Extinction rate of a population with one-way infection and pair annihilation

Each site of an infinite chain is empty (0) or holds a particle (1). Strings of adjacent sites change as follows:
1 → 0 at rate 1
10 → 11 at rate 0.5
11 → 00 at rate 0.5
Bound the gap α above the empty state: the supremum of the rates at which the mean particle number decays exponentially from every finite start.

Bounds are rounded outwards (lower ones down, upper ones up). Percentages come from the printed bounds.

Let [w] count the occurrences of a pattern w, with * for any site, and let a prime denote the expected rate of change. Empty sites can be eliminated, as in [10] = [1] − [11]. Then
[1]′ = −0.5[1] − 1.5[11]
[11]′ = 0.5[1] − 3[11] + 0.5[1*1] − 1.5[111]
[111]′ = 0.5[11] + 0.5[1*1] − 5[111] + 0.5[1*11] − 1.5[1111]

Lower bounds. These equations need not close. It is enough to find a combination F, at least a multiple of the particle number, with F′ ≤ −γF in every finite configuration; then α ≥ γ.
- F = [1] has F′ = −0.5[1] − 1.5[11]. On the configurations 1, 11, 101, 111, 1001, 1011, 1101, 1111, −F′/F is 0.50, 1.25, 0.50, 1.50, 0.50, 1.00, 1.00, 1.63. In general −F′ − 0.5F = 1.5[11] ≥ 0, so α ≥ 0.5.
- F = 20[1] − 9[11] = 11[1] + 9[01] has F′ = −14.5[1] − 3[11] − 4.5[1*1] + 13.5[111]. On the configurations 1, 11, 101, 111, 1001, 1011, 1101, 1111, −F′/F is 0.73, 1.03, 0.84, 0.96, 0.73, 1.00, 1.00, 0.92. In general −F′ − 0.72F = 0.1[1] + 0.48[11] + 9[011] + 4.5[101] ≥ 0, so α ≥ 0.72.
- F = 8[1] − 5[11] + 2[111] = 5[1] + [01] + 2[010] has F′ = −6.5[1] + 4[11] − 1.5[1*1] − 2.5[111] + [1*11] − 3[1111]. On the configurations 1, 11, 101, 111, 1001, 1011, 1101, 1111, −F′/F is 0.81, 0.82, 0.91, 0.97, 0.81, 0.84, 0.89, 1.14. In general −F′ − 0.81F = 0.02[1] + 0.05[11] + 0.5[101] + 2.38[111] + [1010] + 2[1111] ≥ 0, so α ≥ 0.81.

Upper bounds. Ending the process once its particles span more than 3 sites only speeds the decay. The shapes 1, 11, 101, 111 then have the generator G = [[−1.5,0.5,0,0], [2,−3,0,0.5], [2,0,−3,0.5], [1,2,1,−4.5]]. The vector f = (20, 25, 25, 26) has −Gf = (17.5, 22, 22, 22) ≤ 0.880f, so α ≤ 0.880. Widths 2, 4, 6, 9, 12 with f optimized give 1.00, 0.843, 0.8311, 0.830009, 0.829985 (the last in 4 s).

An F with F′ ≥ −γF likewise gives α ≤ γ. Linear programs over the patterns up to each length, verified in integers, give:
length | α ≥ | α ≤ | seconds
1 | 0.500 | 2.00 | 0.2
2 | 0.729 | 1.14 | 0.2
3 | 0.8265 | 0.891 | 0.2
4 | 0.82962 | 0.844 | 0.2
5 | 0.829950 | 0.8337 | 0.3
6 | 0.829970 | 0.8310 | 0.4
8 | 0.829970 | 0.83007 | 5

So 0.829970 ≤ α ≤ 0.829985, a width of 0.0018% of the upper bound. Counts of single sites reach 60% of the upper bound.